Zero-range trimers of three nucleons of total spin and isospin 1/2

Three nucleons of total spin and isospin 1/2 are at rest in the continuum, with orbital angular momentum L = 0. Units are MeV and fm, with ħ²/2m = 20.74. The spin-singlet and spin-triplet pairs have zero-range s-wave forces, which act only while the third particle's wave number q is below Λ = 10. The scattering length is a₁ = −5, −10, −23.7, ∞, 20 or 6 for the first, with a₂ = ∞. Enclose the trimers' energies E = −B.

Bounds and ranges are rounded outwards (lower ends down, upper ends up), with λ and each entry of Schur's maximum rounded up. Percentage excesses and successive ratios come from the printed bounds.

Counting levels. Below the dimer threshold, the number of levels under −B equals the number of eigenvalues above 1 of the Skorniakov–Ter-Martirosian kernel K(q, q′) on 0 < q < Λ (Birman–Schwinger). With k = ħ²/2m, a pair ij and its spectator l have kinetic energy κp² + νq², where κ = kᵢ + kⱼ and ν = kₗ + kᵢkⱼ/κ, and d(q) is the pair's inverse scattering amplitude. Passing a particle k from a pair κ to a pair κ′ contributes w/(π sin φ) times the Legendre function Q₀(z) = artanh(1/z), where sin φ = k/√(κκ′) and w counts the spin-weighted exchanges:
spin-singlet has κ = 41.48 and ν = 31.11, so d₁(q) = √(0.75q² + 0.02411B) − 1/a₁;
spin-triplet has κ = 41.48 and ν = 31.11, so d₂(q) = √(0.75q² + 0.02411B) − 1/a₂;
w = 1/2 and sin φ ≈ 0.5000 give K₁₁ ≈ 0.3183 Q₀[(41.48q² + 41.48q′² + B)/(41.48qq′)]/√(d₁(q) d₁(q′));
w = 3/2 and sin φ ≈ 0.5000 give K₁₂ ≈ 0.9549 Q₀[(41.48q² + 41.48q′² + B)/(41.48qq′)]/√(d₁(q) d₂(q′));
w = 1/2 and sin φ ≈ 0.5000 give K₂₂ ≈ 0.3183 Q₀[(41.48q² + 41.48q′² + B)/(41.48qq′)]/√(d₂(q) d₂(q′)).
K is symmetric. These decimals are rounded, and everything is calculated from the unrounded κ, ν and sin φ.

Scale invariance. At B = 1/a = 0 and without the cut-off, each block multiplies q^(is − 1/2) by 2w sinh(φs)/[s sin 2φ cosh(πs/2)]. At s = 0 these form the matrix [0.6046, 1.8138; 1.8138, 0.6046], whose top eigenvalue is at most λ = 2.419. It falls to 1 at s₀ ∈ [1.00623, 1.00624], so when every a is infinite there is an Efimov tower, with energy ratios tending to exp(2π/s₀) ≈ 515. Since Q₀ is positive and falls as B grows, Schur's test rules out levels below −B if d(q) ≥ λq√(ν/κ) for all q < Λ. Take a₁ = −23.7. The worst q is Λ, so B ≤ max of κ(λΛ√(ν/κ) + 1/a)² − νΛ², that is of 15020 and 15094.

Sharper tests. A trace of K² or K⁴ below 1 also excludes levels. For two-sided bounds, K is interpolated at n Gauss points on each of about 5 panels (more at shallower depths). Analyticity bounds the error in the Hilbert–Schmidt norm by a δ ∝ 3⁻ⁿ, and no eigenvalue moves by more. For the lowest level:
test | B ≥ | B ≤ | its excess over the best lower bound | time
Schur's test | – | 15094 | 11670% | <0.01 s
tr K² < 1 | – | 212 | 65% | 0.06 s
tr K⁴ < 1 | – | 138 | 7.6% | 0.08 s
n = 7, δ ≈ 0.080 | 49 | 200 | 56% | 0.1 s
n = 10, δ ≈ 0.0030 | 126 | 131 | 2.2% | 0.09 s
n = 14, δ ≈ 3.7×10⁻⁵ | 128.20 | 128.27 | 0.026% | 0.1 s
n = 19, δ ≈ 1.5×10⁻⁷ | 128.2363 | 128.2369 | 0.00047% | 0.1 s
At that level K's largest eigenvalues in size are about 1.000, −0.500, 0.201, −0.100 and 0.040; all but the 1 are slack in the traces. The leading eigenvector is 50% spin-singlet and 50% spin-triplet. As the depth below threshold shrinks, the three highest eigenvalues rise (uncertified; the trace runs over all, unrounded):
depth | first | second | third | tr K²
10000 | 0.0716 | 0.00052 | 4.7×10⁻⁶ | 0.006412
1000 | 0.4808 | 0.0370 | 0.00310 | 0.2907
100 | 1.056 | 0.2289 | 0.0484 | 1.462
10 | 1.463 | 0.5222 | 0.1715 | 3.056
1 | 1.707 | 0.8057 | 0.3422 | 4.630
0.01 | 1.894 | 1.153 | 0.6487 | 6.880
0.0001 | 1.916 | 1.234 | 0.7781 | 7.677

The spectrum, with n = 19 (14 for the last column) and up to five levels. Depths are measured from the threshold.
a₁ | threshold B | depths of the levels | any other is shallower than
−5 | 0 | [117.1, 117.2] | 3×10⁻⁶
−10 | 0 | [124.0, 124.1]; [0.04227, 0.04229] | 3×10⁻⁶
−23.7 | 0 | [128.2, 128.3]; [0.1330, 0.1331] | 3×10⁻⁶
∞ | 0 | [131.33, 131.34]; [0.24976, 0.24977]; [0.00048491, 0.00048494] | 3×10⁻⁶
20 | 0.1037 | [134.9, 135.0]; [0.3601, 0.3602] | 1×10⁻⁵
6 | 1.152 | [142.9, 143.0]; [0.2810, 0.2811] | 0.0001
At a = ∞ successive ratios lie in [525.8, 525.9] and [515.0, 515.1], against the limit of about 515.